Saturation field of competing exchange on the stacked triangular kagome lattice, J = (1, 1, −1, 1)

Spins 1/2 sit on the infinite stacked triangular kagome lattice (identical layers directly above each other). Its 3D cell has nine sites (A1 to A3, B1 to B6), and B5(0,−1,0) is B5 shifted by (0,−1,0) cells. Each cell's 27 bonds form four symmetry classes:
class 1, J₁ = 1: A1–B1, A1–B3, A1–B5(0,−1,0), A1–B6(0,−1,0), A2–B1, A2–B2, A2–B4, A2–B5, A3–B2, A3–B3, A3–B4(−1,0,0), A3–B6(−1,0,0) (in a layer, making sheets)
class 2, J₂ = 1: B1–B2, B1–B3, B2–B3, B4–B5, B4–B6, B5–B6 (in a layer, making triangles)
class 3, J₃ = −1: A1–A1(0,0,1), A2–A2(0,0,1), A3–A3(0,0,1) (between layers, making chains)
class 4, J₄ = 1: B1–B1(0,0,1), B2–B2(0,0,1), B3–B3(0,0,1), B4–B4(0,0,1), B5–B5(0,0,1), B6–B6(0,0,1) (between layers, making chains)
H = Σ J Sᵢ·Sⱼ − h Σ Sᶻᵢ counts each bond once, with ħ = 1. Bound h*, the least h at which the fully polarized state is a ground state.

Bounds are rounded outwards (lower ones down, upper ones up), and a tiny safety margin can shift even round values. Gaps come from the printed bounds.

Let p₁, p₂, p₃, p₄ average the singlet projector Π = 1/4 − S·S by class, and n average ν = 1/2 − Sᶻ. A cell's energy exceeds the polarized state's by −12p₁ − 6p₂ + 3p₃ − 6p₄ + 9hn. Since 0 ≤ Πᵢⱼ ≤ νᵢ + νⱼ, and the antiferromagnetic couplings sum to 4 at A1 and 6 at B1, h* ≤ 6.

Give a magnon, or one flipped spin, the amplitudes u = 0, −1, 1, 4, 0, −4, 0, 4, −4 on A1, A2, A3, B1, B2, B3, B4, B5, B6, changing sign with each step along the third axis. A bond's Π is then (Δu)²/2, and by class Σ(Δu)² is 4 × 1² + 4 × 4² + 4 × 5² = 168, 4 × 4² + 2 × 8² = 192, 2 × 2² = 8 and 4 × 8² = 256. So h* ≥ (168 + 192 − 8 + 256)/(2 × 66) = 152/33 > 4.606.

This optimized state lies below the polarized one for h under its entry, by interval arithmetic.
state | h* ≥
one magnon, with Bloch phases (0°, 0°, 180°) per cell | 4.608
A search for compact bound states of two, three or four magnons found none that beats one magnon.

Spread the coefficients of −12p₁ − 6p₂ + 3p₃ − 6p₄ + 9hn over a cluster to make an operator W, perhaps with added terms whose weights cancel over equivalent places. If W ≥ 0, then summing its symmetry copies shows that no state lies below the polarized one, so h* ≤ h. Here is one of 12 clusters tried with tuned weights, the best trade-off of bound and simplicity in its size range:
I, a square with four of its twelve neighbours: B1, B2, B2(0,0,1), B1(0,0,1), B3, B3(0,0,1), A2, A2(0,0,1)
The table has the best h at which a search by Newton's method certified each, to 0.001, with the number of free weights in brackets.
cluster | sites | equal weights | tuned weights | added pair terms | added three-site terms | gap relative to 4.608 | seconds
I | 8 | 5.001 | 4.609 (3) | 4.609 (9) | 4.609 (22) | 0.022% | 1

At h = 4.61, number the sites of I from 1 to 8 and share out these weights evenly:
Π, class 1, total −12: −12 over 1–7, 2–7, 3–8, 4–8
Π, class 2, total −6: −2.9 over 1–2, 3–4; −3.1 over 1–5, 2–5, 3–6, 4–6
Π, class 3, total 3: 3 over 7–8
Π, class 4, total −6: −3 over 1–4, 2–3; −3 over 5–6
ν, A sites, total 13.83: 13.83 over 7, 8
ν, B sites, total 27.66: 19.36 over 1, 2, 3, 4; 8.3 over 5, 6
With 1 to 6 flipped spins, W's lowest levels are 0.00028, 0.67, 2.1, 6.3, 12, 20, and no other sector of flipped spins goes below the least of them. Interval Cholesky factorization proves W ≥ 0.00028 outside the polarized state, where it vanishes, so h* ≤ 4.61. The table's 4.609 comes from a separate certificate at that h, with the weights tuned to seven decimals.

The best upper bound is the table's entry for I with tuned weights, whose certificate isn't printed. So 4.608 ≤ h* ≤ 4.609. The two sides are only 0.001 apart.